# A lower bound for every wave function made of electron pairs in fixed orbitals: 8 electrons in 8 orbitals of 1,4-pentadiene with the three bonds at C4 each 24° out of plane

1,4-pentadiene (C₅H₈, SMILES C=CCC=C, with its heavy atoms numbered from the left), with the three bonds at C4 each 24° out of plane. Bond lengths in Å: C3–C4 1.50; C4–C5 1.32; C4–H11 1.08. We keep 8 electrons in 8 delocalized RHF/6-31G orbitals, named by their main parts, and freeze the other 30. Filled in the mean field: 1 = σ(C4–C5) + σ(C3–C4) + σ(C4–H11), 2 = σ(C4–C5) − σ(C3–C4) − σ(C4–H11), 3 = σ(C3–C4) − σ(C4–H11), 4 = π(C4–C5). Empty: 5 = π*(C4–C5), 6 = σ*(C3–C4) + σ*(C4–H11), 7 = σ*(C3–C4) − σ*(C4–H11), 8 = σ*(C4–C5). Only h_pp and the Coulomb and exchange integrals are kept, as no others matter below.

H = Σ h_pq E_pq + ½ Σ (pq|rs) (E_pq E_rs − δ_qr E_ps), where E_pq = a†_p↑ a_q↑ + a†_p↓ a_q↓. It is defined by these rounded integrals, in units of 5 millihartree, with h_pq = h_qp and (pq|rs) = (qp|rs) = (rs|pq). Any others are zero.
h11 = −862, h22 = −764, h33 = −717, h44 = −655, h55 = −603, h66 = −586, h77 = −566, h88 = −587
(11|11) = 118, (11|22) = 107, (11|33) = 97, (11|44) = 92, (11|55) = 90, (11|66) = 100, (11|77) = 97, (11|88) = 116, (22|22) = 107, (22|33) = 93, (22|44) = 85, (22|55) = 86, (22|66) = 96, (22|77) = 99, (22|88) = 104, (33|33) = 106, (33|44) = 76, (33|55) = 76, (33|66) = 103, (33|77) = 100, (33|88) = 88, (44|44) = 91, (44|55) = 91, (44|66) = 80, (44|77) = 76, (44|88) = 97, (55|55) = 96, (55|66) = 80, (55|77) = 77, (55|88) = 99, (66|66) = 109, (66|77) = 102, (66|88) = 93, (77|77) = 112, (77|88) = 88, (88|88) = 130
(12|12) = 27, (13|13) = 19, (14|14) = 12, (15|15) = 6, (16|16) = 8, (17|17) = 10, (18|18) = 18, (23|23) = 11, (24|24) = 5, (25|25) = 5, (26|26) = 7, (27|27) = 15, (28|28) = 15, (34|34) = 3, (35|35) = 4, (36|36) = 23, (37|37) = 12, (38|38) = 4, (45|45) = 29, (46|46) = 4, (47|47) = 3, (48|48) = 6, (56|56) = 6, (57|57) = 6, (58|58) = 7, (67|67) = 17, (68|68) = 6, (78|78) = 5

Proved bounds are rounded outwards, the gaps between them come from the printed numbers, and a number after “at most” is rounded up. Means, estimates and other approximate numbers below are rounded one at a time, so a list of them can miss its exact total in the last digit, and one that shows as zero may just be small.

Let E be the lowest energy of 8 electrons among states in which each of these orbitals is either empty or doubly occupied (seniority zero). They include perfect pairing, the antisymmetrized geminal power and pair coupled cluster in these orbitals, so a lower bound on E limits the expectation value of H in any of those wave functions.

## Pairs as hard-core bosons

Let b_p = a_p↓ a_p↑ and N_p = b_p†b_p, which is 0 or 1. The b of different orbitals commute, and b_p b_p† = 1 − N_p. On these states
H = Σ_p (2 h_pp + (pp|pp)) N_p + Σ_{p<q} (4 (pp|qq) − 2 K_pq) N_p N_q + Σ_{p<q} K_pq (b_p†b_q + b_q†b_p),
with K_pq = (pq|pq). Count departures from the mean-field state Φ by x_i = 1 − N_i for its filled orbitals and x_a = N_a for its empty ones. Then the first two sums are
D = −3528 + 538 x1 + 367 x2 + 330 x3 + 247 x4 + 174 x5 + 369 x6 + 388 x7 + 490 x8 + 374 x1x2 + 350 x1x3 + 344 x1x4 − 348 x1x5 − 384 x1x6 − 368 x1x7 − 428 x1x8 + 350 x2x3 + 330 x2x4 − 334 x2x5 − 370 x2x6 − 366 x2x7 − 386 x2x8 + 298 x3x4 − 296 x3x5 − 366 x3x6 − 376 x3x7 − 344 x3x8 − 306 x4x5 − 312 x4x6 − 298 x4x7 − 376 x4x8 + 308 x5x6 + 296 x5x7 + 382 x5x8 + 374 x6x7 + 360 x6x8 + 342 x7x8

## A trial state

Moving a pair from i to a raises D by some Δ. If that were the only excitation, it would have the amplitude −t, with t = K/(Δ/2 + √(Δ²/4 + K²)), and would lower the energy by K t. These are the main ones. Of the 16 excitations with a nonzero K, we keep only the ten with the largest t.

| i → a | K | Δ | t | K t |
| --- | --- | --- | --- | --- |
| 1 → 7 | 10 | 558 | 0.018 | 0.18 |
| 1 → 8 | 18 | 600 | 0.030 | 0.54 |
| 2 → 5 | 5 | 207 | 0.024 | 0.12 |
| 2 → 6 | 7 | 366 | 0.019 | 0.13 |
| 2 → 7 | 15 | 389 | 0.0385 | 0.58 |
| 2 → 8 | 15 | 471 | 0.032 | 0.48 |
| 3 → 5 | 4 | 208 | 0.019 | 0.08 |
| 3 → 6 | 23 | 333 | 0.0687 | 1.58 |
| 3 → 7 | 12 | 342 | 0.035 | 0.42 |
| 4 → 5 | 29 | 115 | 0.238 | 6.90 |

Tuning the amplitudes numerically for the lowest energy gives
ψ = exp(−0.02 b7†b1 − 0.03 b8†b1 − 0.02 b5†b2 − 0.01 b6†b2 − 0.04 b7†b2 − 0.03 b8†b2 − 0.01 b5†b3 − 0.07 b6†b3 − 0.03 b7†b3 − 0.24 b5†b4) Φ.
Summing exactly over its 48 configurations gives ⟨x⟩ ≈ (0.001, 0.003, 0.006, 0.054, 0.055, 0.005, 0.003, 0.002). D has the mean −3517.873 and the hops −20.699, both rounded up, so E ≤ −3538.57.

## A nearly linear bound on D

The squares will need a positive multiple of each x, so first get rid of most of D's products. They are large, but they are nearly those of the square of the total charge. With y_i = −x_i and y_a = x_a, the sum Σ y is zero, so we may subtract (Σ λ_p y_p)(Σ y). That takes λ_p + λ_q from the coefficient of each y_p y_q, and λ_p from that of x_p, as x² = x. If every y_p y_q had the same coefficient, taking each λ to be half of it would remove them all. In general we tune the λ numerically for the best final bound, together with the bounds on the products that remain. That tuning allows the square of any combination of the b, or of the b†, and not only the simpler squares in the next section. Tuning the λ, with general squares and nothing rounded, reaches a lower bound of about −3539.17 (computed, not proved). With
λ = (207, 195, 161, 137, 135, 175, 161, 185),
D = −3528 + 331 x1 + 172 x2 + 169 x3 + 110 x4 + 39 x5 + 194 x6 + 227 x7 + 305 x8 − 28 x1x2 − 18 x1x3 − 6 x1x5 − 2 x1x6 − 36 x1x8 − 6 x2x3 − 2 x2x4 − 4 x2x5 − 10 x2x7 − 6 x2x8 − 30 x3x6 − 54 x3x7 + 2 x3x8 − 34 x4x5 − 54 x4x8 − 2 x5x6 + 62 x5x8 + 38 x6x7 − 4 x7x8
Keep each positive product k_ia x_i x_a whose filled and empty orbitals are joined by a hop, and drop the other positive products. Bound each negative one by its own x, using x_p (1 − x_q) ≥ 0:
−28 x1x2 ≥ −28 x1, −18 x1x3 ≥ −18 x1, −6 x1x5 ≥ −6 x1, −2 x1x6 ≥ −2 x1, −36 x1x8 ≥ −36 x1, −6 x2x3 ≥ −6 x2, −2 x2x4 ≥ −2 x2, −4 x2x5 ≥ −4 x2, −10 x2x7 ≥ −10 x7, −6 x2x8 ≥ −6 x8, −30 x3x6 ≥ −30 x6, −54 x3x7 ≥ −54 x7, −34 x4x5 ≥ −34 x4, −54 x4x8 ≥ −54 x8, −2 x5x6 ≥ −2 x6, −4 x7x8 ≥ −4 x8
That leaves
D ≥ −3528 + 241 x1 + 160 x2 + 169 x3 + 76 x4 + 39 x5 + 162 x6 + 163 x7 + 241 x8 + 2 x3x8

## Squares that vanish to first order

To first order in its amplitudes, a state like ψ is annihilated by B_i = b_i† + Σ_a t_ia b_a† and by B_a = b_a + Σ_i t_ia b_i. Subtract Σ z_p B_p†B_p from H. Subtract the square of b_i†b_a + t_ia too, with the weight k_ia, which uses up a kept product and costs k_ia t_ia². That removes the hop between i and a exactly if t_ia = K_ia/(z_i + z_a + k_ia). The squares of the B also contain z_p x_p + r_p (1 − x_p), where r_p = Σ_q z_q t_pq², which we round up, and the r are what lowers the bound. A hop c between two filled or two empty orbitals becomes a square when |c| (x_p + x_q) is added, so that is taken from the x too. The z should be as large as all this allows. Subtracting μ Σ y trades the filled orbitals' coefficients against the empty ones'. The numerically tuned value μ = −18 leaves room for
z = (168, 102.8, 121.7, 45.2, 45, 153.9, 155.6, 243.1)
B1 = b1† + (6/213) b5† + (8/321.9) b6† + (10/323.6) b7† + (18/411.1) b8†
B2 = b2† + (5/147.8) b5† + (7/256.7) b6† + (15/258.4) b7† + (15/345.9) b8†
B3 = b3† + (4/166.7) b5† + (23/275.6) b6† + (12/277.3) b7† + (4/366.8) b8†
B4 = b4† + (29/90.2) b5† + (4/199.1) b6† + (3/200.8) b7† + (6/288.3) b8†
B5 = b5 + (6/213) b1 + (5/147.8) b2 + (4/166.7) b3 + (29/90.2) b4
B6 = b6 + (8/321.9) b1 + (7/256.7) b2 + (23/275.6) b3 + (4/199.1) b4
B7 = b7 + (10/323.6) b1 + (15/258.4) b2 + (12/277.3) b3 + (3/200.8) b4
B8 = b8 + (18/411.1) b1 + (15/345.9) b2 + (4/366.8) b3 + (6/288.3) b4

The squares' cross terms also change the hops between two filled or two empty orbitals, to c = K_pq − Σ_s z_s t_ps t_qs. The table below adds up their unrounded sizes for each orbital, and rounds up. The c are about
26.11 for 1–2, 18.33 for 1–3, 11.22 for 1–4, 10.11 for 2–3, 4.07 for 2–4, 2.24 for 3–4, 5.25 for 5–6, 5.31 for 5–7, 6.31 for 5–8, 16.26 for 6–7, 5.57 for 6–8, 4.44 for 7–8

| orbital | coefficient of x, with μ | z | r | sizes of its leftover hops | what is left |
| --- | --- | --- | --- | --- | --- |
| 1 | 223 | 168 | 0.746 | 55.67 | 0.076 |
| 2 | 142 | 102.8 | 1.148 | 40.3 | 0.048 |
| 3 | 151 | 121.7 | 1.419 | 30.68 | 0.039 |
| 4 | 58 | 45.2 | 4.854 | 17.54 | 0.114 |
| 5 | 57 | 45 | 4.994 | 16.87 | 0.124 |
| 6 | 180 | 153.9 | 1.047 | 27.08 | 0.067 |
| 7 | 181 | 155.6 | 0.745 | 26.01 | 0.135 |
| 8 | 259 | 243.1 | 0.55 | 16.32 | 0.13 |

No leftover is negative. The terms k t² add up to at most 0.001. Hence E ≥ −3528 − 0.746 − 1.148 − 1.419 − 4.854 − 4.994 − 1.047 − 0.745 − 0.55 − 0.001 = −3543.504.

The lower bound is at most 4.94 below the upper bound. Evaluating each nonnegative part in ψ shows where that slack lies.

| part | slack |
| --- | --- |
| the squares for the filled orbitals | 0.80 |
| the squares for the empty orbitals | 0.93 |
| the squares for the leftover hops | 2.82 |
| the squares of the b_i†b_a + t | 0.00 |
| the products that were dropped or bounded | 0.36 |
| the leftover terms in x, and rounding | 0.02 |
| rounding of the total and of the rows above | 0.01 |

## Putting the other hops to work

A hop K between two filled or two empty orbitals was paid for by the plain square of b_p + b_q or its adjoint, which doesn't vanish on ψ. Use the square of B_p + B_q instead. It pays for part of the main hops as well, and should win back up to about K Σ_s (t_ps + t_qs)².

| hop | K | estimated gain |
| --- | --- | --- |
| 1–2 | 27 | 0.60 |
| 1–3 | 19 | 0.44 |
| 1–4 | 12 | 1.57 |
| 2–3 | 11 | 0.32 |
| 2–4 | 5 | 0.69 |
| 3–4 | 3 | 0.40 |
| 5–6 | 6 | 0.81 |
| 5–7 | 6 | 0.78 |
| 5–8 | 7 | 0.91 |
| 6–7 | 17 | 0.47 |
| 6–8 | 6 | 0.12 |
| 7–8 | 5 | 0.10 |

Do this for 1–2, 1–3, 1–4, 2–3, 2–4, 3–4, 5–6, 5–7, 5–8, 6–7, 6–8 and 7–8. So subtract Σ Z_pq B_p†B_q, where the matrix Z has z on its diagonal and these K off it, and is positive definite. The amplitudes must now solve Σ_j Z_ij t_ja + Σ_b t_ib Z_ba + k_ia t_ia = K_ia, and r_p = Σ t_pq Z_qs t_sp. With μ = −18, take
z = (222.1, 141, 150.6, 60.1, 59.2, 179.4, 180.1, 258.1)
B1 = b1† + 0.0074 b5† + 0.0141 b6† + 0.0194 b7† + 0.0346 b8†
B2 = b2† + 0.0145 b5† + 0.0151 b6† + 0.0424 b7† + 0.0339 b8†
B3 = b3† + 0.0113 b5† + 0.0665 b6† + 0.03 b7† + 0.0056 b8†
B4 = b4† + 0.2402 b5† + 0.0083 b6† + 0.0034 b7† + 0.0115 b8†
B5 = b5 + 0.0074 b1 + 0.0145 b2 + 0.0113 b3 + 0.2402 b4
B6 = b6 + 0.0141 b1 + 0.0151 b2 + 0.0665 b3 + 0.0083 b4
B7 = b7 + 0.0194 b1 + 0.0424 b2 + 0.03 b3 + 0.0034 b4
B8 = b8 + 0.0346 b1 + 0.0339 b2 + 0.0056 b3 + 0.0115 b4

The squares' cross terms also change the hops between two filled or two empty orbitals, to c = K_pq − Z_pq − Σ t_ps Z_su t_uq. The table below adds up their unrounded sizes for each orbital, and rounds up. The c are about
−0.54 for 1–2, −0.39 for 1–3, −0.36 for 1–4, −0.56 for 2–3, −0.51 for 2–4, −0.46 for 3–4, −0.43 for 5–6, −0.38 for 5–7, −0.48 for 5–8, −0.55 for 6–7, −0.35 for 6–8, −0.48 for 7–8

| orbital | coefficient of x, with μ | z | r | sizes of its leftover hops | what is left |
| --- | --- | --- | --- | --- | --- |
| 1 | 223 | 222.1 | 0.445 | 1.29 | 0.055 |
| 2 | 142 | 141 | 0.733 | 1.61 | 0.123 |
| 3 | 151 | 150.6 | 1.06 | 1.41 | 0.05 |
| 4 | 58 | 60.1 | 3.54 | 1.33 | 0.11 |
| 5 | 57 | 59.2 | 3.635 | 1.3 | 0.135 |
| 6 | 180 | 179.4 | 0.824 | 1.34 | 0.084 |
| 7 | 181 | 180.1 | 0.572 | 1.42 | 0.052 |
| 8 | 259 | 258.1 | 0.53 | 1.32 | 0.11 |

No leftover is negative. Rounding the amplitudes leaves hops between filled and empty orbitals whose sizes add up to at most 0.138. The terms k t² add up to at most 0.001. Hence E ≥ −3528 − 0.445 − 0.733 − 1.06 − 3.54 − 3.635 − 0.824 − 0.572 − 0.53 − 0.138 − 0.001 = −3539.478.

The lower bound is at most 0.91 below the upper bound. Evaluating each nonnegative part in ψ shows where that slack lies.

| part | slack |
| --- | --- |
| the squares for the filled orbitals | 0.10 |
| the squares for the empty orbitals | 0.13 |
| the squares for the leftover hops | 0.15 |
| the squares of the b_i†b_a + t | 0.00 |
| the products that were dropped or bounded | 0.36 |
| the leftover terms in x, and rounding | 0.16 |
| rounding of the total and of the rows above | 0.01 |

## Testing a natural-orbital functional

Piris's functional PNOF7 prescribes the means of x_p x_q and b_p†b_q directly, without a wave function. Pair the orbitals as 3–6 and 4–5, and let φ_p = √(⟨x_p⟩(1 − ⟨x_p⟩)). The two orbitals of a pair are excited together, with ⟨b_i†b_a⟩ = −φ_i. Orbitals of different pairs are excited independently, and yet have ⟨b_p†b_q⟩ = −φ_p φ_q. With ⟨x⟩ = 0.006 and 0.058 for the pairs, which is near its minimum, and 0 for any other orbital, its energy is about −3537.06. That is above the proved bound, so this test doesn't rule these means out. We paired only orbitals whose t in the first table is over 0.05, and more pairs could lower that energy.

## Result

So, rounding outwards, −3539.48 ≤ E ≤ −3538.57 is proved for this Hamiltonian. The window is 0.91 wide (about 4.5 millihartree), against the 10.57 by which the upper bound lies below the mean-field determinant. Diagonalizing in floating point gives E ≈ −3538.77, which isn't part of the proof.

# The same method for 8 electrons in 8 orbitals of 1,4-pentadiene with the three bonds at C4 in one plane

1,4-pentadiene (C₅H₈, SMILES C=CCC=C, with its heavy atoms numbered from the left), with the three bonds at C4 in one plane. Bond lengths in Å: C3–C4 1.50; C4–C5 1.32; C4–H11 1.08. We keep 8 electrons in 8 delocalized RHF/6-31G orbitals, named by their main parts, and freeze the other 30. Filled in the mean field: 1 = σ(C4–C5) + σ(C3–C4) + σ(C4–H11), 2 = σ(C4–C5) − σ(C3–C4) − σ(C4–H11), 3 = σ(C3–C4) − σ(C4–H11), 4 = π(C4–C5). Empty: 5 = π*(C4–C5), 6 = σ*(C3–C4) − σ*(C4–H11), 7 = σ*(C3–C4) + σ*(C4–H11), 8 = σ*(C4–C5). Only h_pp and the Coulomb and exchange integrals are kept, as no others matter below.

H = Σ h_pq E_pq + ½ Σ (pq|rs) (E_pq E_rs − δ_qr E_ps), where E_pq = a†_p↑ a_q↑ + a†_p↓ a_q↓. It is defined by these rounded integrals, in units of 5 millihartree, with h_pq = h_qp and (pq|rs) = (qp|rs) = (rs|pq). Any others are zero.
h11 = −843, h22 = −767, h33 = −719, h44 = −643, h55 = −619, h66 = −547, h77 = −576, h88 = −584
(11|11) = 113, (11|22) = 105, (11|33) = 96, (11|44) = 92, (11|55) = 96, (11|66) = 90, (11|77) = 101, (11|88) = 115, (22|22) = 109, (22|33) = 94, (22|44) = 84, (22|55) = 89, (22|66) = 95, (22|77) = 98, (22|88) = 106, (33|33) = 108, (33|44) = 73, (33|55) = 79, (33|66) = 99, (33|77) = 104, (33|88) = 88, (44|44) = 90, (44|55) = 93, (44|66) = 71, (44|77) = 77, (44|88) = 98, (55|55) = 101, (55|66) = 79, (55|77) = 84, (55|88) = 105, (66|66) = 103, (66|77) = 101, (66|88) = 85, (77|77) = 112, (77|88) = 97, (88|88) = 130
(12|12) = 28, (13|13) = 19, (14|14) = 13, (15|15) = 8, (16|16) = 10, (17|17) = 10, (18|18) = 15, (23|23) = 12, (24|24) = 5, (25|25) = 4, (26|26) = 13, (27|27) = 8, (28|28) = 18, (34|34) = 2, (35|35) = 2, (36|36) = 14, (37|37) = 22, (38|38) = 5, (45|45) = 28, (46|46) = 4, (47|47) = 2, (48|48) = 5, (56|56) = 7, (57|57) = 2, (58|58) = 7, (67|67) = 23, (68|68) = 8, (78|78) = 5

Let E be the lowest energy of 8 electrons among states in which each of these orbitals is either empty or doubly occupied (seniority zero).

## Pairs as hard-core bosons

On these states
H = Σ_p (2 h_pp + (pp|pp)) N_p + Σ_{p<q} (4 (pp|qq) − 2 K_pq) N_p N_q + Σ_{p<q} K_pq (b_p†b_q + b_q†b_p),
with K_pq = (pq|pq). Count departures from the mean-field state Φ by x_i = 1 − N_i for its filled orbitals and x_a = N_a for its empty ones. Then the first two sums are
D = −3506 + 521 x1 + 383 x2 + 344 x3 + 240 x4 + 207 x5 + 347 x6 + 396 x7 + 504 x8 + 364 x1x2 + 346 x1x3 + 342 x1x4 − 368 x1x5 − 340 x1x6 − 384 x1x7 − 430 x1x8 + 352 x2x3 + 326 x2x4 − 348 x2x5 − 354 x2x6 − 376 x2x7 − 388 x2x8 + 288 x3x4 − 312 x3x5 − 368 x3x6 − 372 x3x7 − 342 x3x8 − 316 x4x5 − 276 x4x6 − 304 x4x7 − 382 x4x8 + 302 x5x6 + 332 x5x7 + 406 x5x8 + 358 x6x7 + 324 x6x8 + 378 x7x8

## A trial state

Of the 16 excitations with a nonzero K, we keep only the ten with the largest t.

| i → a | K | Δ | t | K t |
| --- | --- | --- | --- | --- |
| 1 → 5 | 8 | 360 | 0.022 | 0.18 |
| 1 → 6 | 10 | 528 | 0.019 | 0.19 |
| 1 → 7 | 10 | 533 | 0.019 | 0.19 |
| 1 → 8 | 15 | 595 | 0.025 | 0.38 |
| 2 → 6 | 13 | 376 | 0.0345 | 0.45 |
| 2 → 7 | 8 | 403 | 0.020 | 0.16 |
| 2 → 8 | 18 | 499 | 0.036 | 0.65 |
| 3 → 6 | 14 | 323 | 0.0433 | 0.61 |
| 3 → 7 | 22 | 368 | 0.0596 | 1.31 |
| 4 → 5 | 28 | 131 | 0.2048 | 5.73 |

Tuning the amplitudes numerically for the lowest energy gives
ψ = exp(−0.01 b5†b1 − 0.01 b6†b1 − 0.02 b7†b1 − 0.02 b8†b1 − 0.03 b6†b2 − 0.02 b7†b2 − 0.03 b8†b2 − 0.04 b6†b3 − 0.06 b7†b3 − 0.2 b5†b4) Φ.
Summing exactly over its 47 configurations gives ⟨x⟩ ≈ (0.001, 0.002, 0.005, 0.038, 0.039, 0.003, 0.004, 0.001). D has the mean −3497.644 and the hops −17.619, both rounded up, so E ≤ −3515.26.

## A nearly linear bound on D

With y_i = −x_i and y_a = x_a, the sum Σ y is zero, so we may subtract (Σ λ_p y_p)(Σ y). Tuning the λ, with general squares and nothing rounded, reaches a lower bound of about −3515.85 (computed, not proved). With
λ = (205, 195, 157, 131, 155, 147, 179, 199),
D = −3506 + 316 x1 + 188 x2 + 187 x3 + 109 x4 + 52 x5 + 200 x6 + 217 x7 + 305 x8 − 36 x1x2 − 16 x1x3 + 6 x1x4 − 8 x1x5 + 12 x1x6 − 26 x1x8 + 2 x2x5 − 12 x2x6 − 2 x2x7 + 6 x2x8 − 64 x3x6 − 36 x3x7 + 14 x3x8 − 30 x4x5 + 2 x4x6 + 6 x4x7 − 52 x4x8 − 2 x5x7 + 52 x5x8 + 32 x6x7 − 22 x6x8
Keep each positive product k_ia x_i x_a whose filled and empty orbitals are joined by a hop, and drop the other positive products. Bound each negative one by its own x, using x_p (1 − x_q) ≥ 0:
−36 x1x2 ≥ −36 x1, −16 x1x3 ≥ −16 x1, −8 x1x5 ≥ −8 x1, −26 x1x8 ≥ −26 x1, −12 x2x6 ≥ −4 x2 − 8 x6, −2 x2x7 ≥ −2 x2, −64 x3x6 ≥ −64 x6, −36 x3x7 ≥ −36 x7, −30 x4x5 ≥ −30 x4, −52 x4x8 ≥ −52 x8, −2 x5x7 ≥ −2 x7, −22 x6x8 ≥ −22 x8
That leaves
D ≥ −3506 + 230 x1 + 182 x2 + 187 x3 + 79 x4 + 52 x5 + 128 x6 + 179 x7 + 231 x8 + 12 x1x6 + 2 x2x5 + 6 x2x8 + 14 x3x8 + 2 x4x6 + 6 x4x7

## Squares that vanish to first order

Subtract Σ z_p B_p†B_p from H. Subtract the square of b_i†b_a + t_ia too, with the weight k_ia, which uses up a kept product and costs k_ia t_ia². That removes the hop between i and a exactly if t_ia = K_ia/(z_i + z_a + k_ia). The numerically tuned value μ = −11 leaves room for
z = (161.9, 129.3, 146, 53.7, 52.9, 104.5, 162.9, 224.4)
B1 = b1† + (8/214.8) b5† + (10/278.4) b6† + (10/324.8) b7† + (15/386.3) b8†
B2 = b2† + (4/184.2) b5† + (13/233.8) b6† + (8/292.2) b7† + (18/359.7) b8†
B3 = b3† + (2/198.9) b5† + (14/250.5) b6† + (22/308.9) b7† + (5/384.4) b8†
B4 = b4† + (28/106.6) b5† + (4/160.2) b6† + (2/222.6) b7† + (5/278.1) b8†
B5 = b5 + (8/214.8) b1 + (4/184.2) b2 + (2/198.9) b3 + (28/106.6) b4
B6 = b6 + (10/278.4) b1 + (13/233.8) b2 + (14/250.5) b3 + (4/160.2) b4
B7 = b7 + (10/324.8) b1 + (8/292.2) b2 + (22/308.9) b3 + (2/222.6) b4
B8 = b8 + (15/386.3) b1 + (18/359.7) b2 + (5/384.4) b3 + (5/278.1) b4

The squares' cross terms also change the hops between two filled or two empty orbitals, to c = K_pq − Σ_s z_s t_ps t_qs. The table below adds up their unrounded sizes for each orbital, and rounds up. The c are about
27.18 for 1–2, 18.30 for 1–3, 12.19 for 1–4, 11.20 for 2–3, 4.31 for 2–4, 1.56 for 3–4, 6.19 for 5–6, 1.51 for 5–7, 6.35 for 5–8, 22.03 for 6–7, 7.28 for 6–8, 4.49 for 7–8

| orbital | coefficient of x, with μ | z | r | sizes of its leftover hops | what is left |
| --- | --- | --- | --- | --- | --- |
| 1 | 219 | 161.9 | 0.701 | 57.67 | 0.131 |
| 2 | 171 | 129.3 | 1.033 | 42.69 | 0.043 |
| 3 | 176 | 146 | 1.197 | 31.06 | 0.137 |
| 4 | 68 | 53.7 | 3.801 | 18.06 | 0.041 |
| 5 | 63 | 52.9 | 4.006 | 14.06 | 0.046 |
| 6 | 139 | 104.5 | 1.099 | 35.51 | 0.089 |
| 7 | 190 | 162.9 | 0.996 | 28.03 | 0.066 |
| 8 | 242 | 224.4 | 0.61 | 18.13 | 0.08 |

No leftover is negative. The terms k t² add up to at most 0.036. Hence E ≥ −3506 − 0.701 − 1.033 − 1.197 − 3.801 − 4.006 − 1.099 − 0.996 − 0.61 − 0.036 = −3519.479.

The lower bound is at most 4.22 below the upper bound.

| part | slack |
| --- | --- |
| the squares for the filled orbitals | 0.86 |
| the squares for the empty orbitals | 0.85 |
| the squares for the leftover hops | 2.18 |
| the squares of the b_i†b_a + t | 0.02 |
| the products that were dropped or bounded | 0.29 |
| the leftover terms in x, and rounding | 0.01 |
| rounding of the total and of the rows above | 0.01 |

## Putting the other hops to work

A hop K between two filled or two empty orbitals was paid for by the plain square of b_p + b_q or its adjoint, which doesn't vanish on ψ. Use the square of B_p + B_q instead.

| hop | K | estimated gain |
| --- | --- | --- |
| 1–2 | 28 | 0.65 |
| 1–3 | 19 | 0.45 |
| 1–4 | 13 | 1.28 |
| 2–3 | 12 | 0.33 |
| 2–4 | 5 | 0.47 |
| 3–4 | 2 | 0.18 |
| 5–6 | 7 | 0.69 |
| 5–7 | 2 | 0.17 |
| 5–8 | 7 | 0.63 |
| 6–7 | 23 | 0.66 |
| 6–8 | 8 | 0.19 |
| 7–8 | 5 | 0.09 |

Do this for 1–2, 1–3, 1–4, 2–3, 2–4, 3–4, 5–6, 5–7, 5–8, 6–7, 6–8 and 7–8. So subtract Σ Z_pq B_p†B_q, where the matrix Z has z on its diagonal and these K off it, and is positive definite. The amplitudes must now solve Σ_j Z_ij t_ja + Σ_b t_ib Z_ba + k_ia t_ia = K_ia, and r_p = Σ t_pq Z_qs t_sp. With μ = −13, take
z = (215.9, 168.2, 173.6, 67.8, 66.8, 140, 191.3, 243.1)
B1 = b1† + 0.0165 b5† + 0.02 b6† + 0.0192 b7† + 0.0289 b8†
B2 = b2† + 0.0081 b5† + 0.0363 b6† + 0.0159 b7† + 0.0398 b8†
B3 = b3† + 0.0031 b5† + 0.0376 b6† + 0.0563 b7† + 0.0078 b8†
B4 = b4† + 0.2051 b5† + 0.009 b6† + 0.0034 b7† + 0.0093 b8†
B5 = b5 + 0.0165 b1 + 0.0081 b2 + 0.0031 b3 + 0.2051 b4
B6 = b6 + 0.02 b1 + 0.0363 b2 + 0.0376 b3 + 0.009 b4
B7 = b7 + 0.0192 b1 + 0.0159 b2 + 0.0563 b3 + 0.0034 b4
B8 = b8 + 0.0289 b1 + 0.0398 b2 + 0.0078 b3 + 0.0093 b4

The squares' cross terms also change the hops between two filled or two empty orbitals, to c = K_pq − Z_pq − Σ t_ps Z_su t_uq. The table below adds up their unrounded sizes for each orbital, and rounds up. The c are about
−0.51 for 1–2, −0.44 for 1–3, −0.42 for 1–4, −0.53 for 2–3, −0.39 for 2–4, −0.25 for 3–4, −0.41 for 5–6, −0.30 for 5–7, −0.45 for 5–8, −0.65 for 6–7, −0.53 for 6–8, −0.41 for 7–8

| orbital | coefficient of x, with μ | z | r | sizes of its leftover hops | what is left |
| --- | --- | --- | --- | --- | --- |
| 1 | 217 | 215.9 | 0.393 | 1.37 | 0.123 |
| 2 | 169 | 168.2 | 0.688 | 1.43 | 0.058 |
| 3 | 174 | 173.6 | 0.929 | 1.23 | 0.099 |
| 4 | 66 | 67.8 | 2.903 | 1.07 | 0.033 |
| 5 | 65 | 66.8 | 3.041 | 1.16 | 0.081 |
| 6 | 141 | 140 | 0.671 | 1.6 | 0.071 |
| 7 | 192 | 191.3 | 0.756 | 1.36 | 0.096 |
| 8 | 244 | 243.1 | 0.555 | 1.39 | 0.065 |

No leftover is negative. Rounding the amplitudes leaves hops between filled and empty orbitals whose sizes add up to at most 0.142. The terms k t² add up to at most 0.016. Hence E ≥ −3506 − 0.393 − 0.688 − 0.929 − 2.903 − 3.041 − 0.671 − 0.756 − 0.555 − 0.142 − 0.016 = −3516.094.

The lower bound is at most 0.84 below the upper bound.

| part | slack |
| --- | --- |
| the squares for the filled orbitals | 0.14 |
| the squares for the empty orbitals | 0.14 |
| the squares for the leftover hops | 0.09 |
| the squares of the b_i†b_a + t | 0.00 |
| the products that were dropped or bounded | 0.29 |
| the leftover terms in x, and rounding | 0.15 |
| rounding of the total and of the rows above | 0.03 |

## Testing a natural-orbital functional

Piris's functional PNOF7 prescribes the means of x_p x_q and b_p†b_q directly, without a wave function. Pair the orbitals as 3–7 and 4–5, and let φ_p = √(⟨x_p⟩(1 − ⟨x_p⟩)). With ⟨x⟩ = 0.004 and 0.042 for the pairs, which is near its minimum, and 0 for any other orbital, its energy is about −3513.24. That is above the proved bound, so this test doesn't rule these means out. We paired only orbitals whose t in the first table is over 0.05, and more pairs could lower that energy.

## Result

So, rounding outwards, −3516.10 ≤ E ≤ −3515.26 is proved for this Hamiltonian. The window is 0.84 wide (about 4.2 millihartree), against the 9.26 by which the upper bound lies below the mean-field determinant. Diagonalizing in floating point gives E ≈ −3515.42, which isn't part of the proof.